Critical couplings of the Buckingham polarization potential, from Birman–Schwinger traces

In the continuum in three dimensions, H = −∇² − g v(r) (ħ = 1, mass ½), with v(r) = 1/(1 + r²)². Bound states with ℓ = 3 appear at couplings g₁ < g₂ < …. Bound the first two from the sums Tₙ = Σⱼ gⱼ⁻ⁿ, then repeat for ℓ = 4 and for ℓ = 5.

Bounds are rounded outwards (lower ones down, upper ones up). Percentages come from the printed numbers.

At zero energy the radial function is r³f, with f″ + 8f′/r = −g v f and f(0) = 1. It decays when the Jost function D(g) = f(∞) vanishes. Expanding f = Σ(−g)ⁿfₙ gives f₀ = 1 and fₙ₊₁(r) = ∫₀^r s v(s) [1 − (s/r)⁷] fₙ(s) ds/7, and these nested integrals were enclosed with piecewise Taylor polynomials in 1.5 s. With D = Σ(−g)ⁿdₙ:

d₁ = ∫ r v dr/7 = 1/14 ≈ 0.07142857
d₂ ≈ 0.002311824, d₃ ≈ 0.00004553203, d₄ ≈ 6.178931×10⁻⁷, d₅ ≈ 6.198290×10⁻⁹, d₆ ≈ 4.812274×10⁻¹¹

Decimals are shown rounded, and later steps use unrounded values. D is the determinant Π(1 − g/gⱼ) of a positive kernel, so T₁ = d₁, T₂ = d₁T₁ − 2d₂, and so on by Newton's identities:

T₂ ≈ 0.005102041 − 0.004623648 ≈ 0.0004783930
T₃ ≈ 0.000034170927 − 0.000165130280 + 0.000136596103 ≈ 5.636750×10⁻⁶
T₄ ≈ 4.0262503×10⁻⁷ − 1.10596034×10⁻⁶ + 3.25228817×10⁻⁶ − 2.47157255×10⁻⁶ ≈ 7.738031×10⁻⁸
T₅ ≈ 1.134424×10⁻⁹, T₆ ≈ 1.719617×10⁻¹¹

Positivity means Tₙ^(−1/n) < g₁ < Tₙ₋₁/Tₙ. By Bonferroni's inequalities, the first zero of D cut off at order n is a lower bound for odd n and an upper one for even n. A validated node count gives 62.999 < g₁ < 63.001, and brackets give each printed bound's relative error, from the middle of that interval.

n | Tₙ^(−1/n) | Tₙ₋₁/Tₙ | zero at order n
1 | 14.0 (78%) | none | 14.0 (78%)
2 | 45.7 (27%) | 149.4 (137%) | none
3 | 56.1 (11%) | 84.9 (35%) | 23.6 (63%)
4 | 59.9 (4.9%) | 72.9 (16%) | none
5 | 61.5 (2.4%) | 68.3 (8.4%) | 33.9 (46%)
6 | 62.24 (1.2%) | 66.0 (4.8%) | none

Four traces also define a 2×2 Ritz problem, (T₁ − gT₂)(T₃ − gT₄) = (T₂ − gT₃)², or g² − 539.6479g + 33128.17 = 0. Its roots G₁ ≈ 70.6336 and G₂ ≈ 469.01 give g₁ ≤ 70.7, 1.3 times closer than T₃/T₄, and g₂ ≤ 470. Taking G₂⁻⁴ ≈ 2.07×10⁻¹¹ out of T₄ raises that trace's bound from 59.9573 to g₁ ≥ 59.9613, which removes 0.13% of its error. Taking G₁⁻⁴ ≈ 4.0175×10⁻⁸ out of T₄ gives g₂ ≥ 72.0, which is 27% below the node count's g₂ ≈ 99.000.

For ℓ = 4, the kernel is [1 − (s/r)⁹]/9:
d₁ = ∫ r v dr/9 = 1/18 ≈ 0.05555556
d₂ ≈ 0.001429990, d₃ ≈ 0.00002283379, d₄ ≈ 2.554521×10⁻⁷
T₂ ≈ 0.003086419753 − 0.002859979404 ≈ 0.0002264403
T₃ ≈ 0.000012580019 − 0.000079443872 + 0.000068501355 ≈ 1.637502×10⁻⁶
T₄ ≈ 9.097235×10⁻⁸ − 3.2380737×10⁻⁷ + 1.26854362×10⁻⁶ − 1.02180842×10⁻⁶ ≈ 1.390018×10⁻⁸
Then g² − 861.1773g + 85160.02 = 0, so 92.1 ≤ g₁ ≤ 114.0 and, from T₄, 105 ≤ g₂ ≤ 748.

For ℓ = 5, the kernel is [1 − (s/r)¹¹]/11:
d₁ = ∫ r v dr/11 = 1/22 ≈ 0.04545455
d₂ ≈ 0.0009708529, d₃ ≈ 0.00001302719, d₄ ≈ 1.238643×10⁻⁷
T₂ ≈ 0.0020661157 − 0.0019417058 ≈ 0.0001244099
T₃ ≈ 5.654997452×10⁻⁶ − 0.000044129676330 + 0.000039081571027 ≈ 6.068921×10⁻⁷
T₄ ≈ 2.75860068×10⁻⁸ − 1.207837523×10⁻⁷ + 5.921450156×10⁻⁷ − 4.954572958×10⁻⁷ ≈ 3.489974×10⁻⁹
Then g² − 1262.069g + 183820.8 = 0, so 130 ≤ g₁ ≤ 169 and, from T₄, 145 ≤ g₂ ≤ 1095.

In these two cases node counts give g₁ ≈ 99.000 and 143.00, and g₂ ≈ 143.00 and 195.00, so g₂/g₁ goes from 1.57 to 1.44 and 1.36. Bargmann's 1/T₁ now falls short of g₁ by 82% and 85%, and T₂^(−1/2) by 33% and 37%. These intervals don't order the second ℓ = 3 level and the first ℓ = 5 level, which the node count puts at g ≈ 99.000 and 143.00.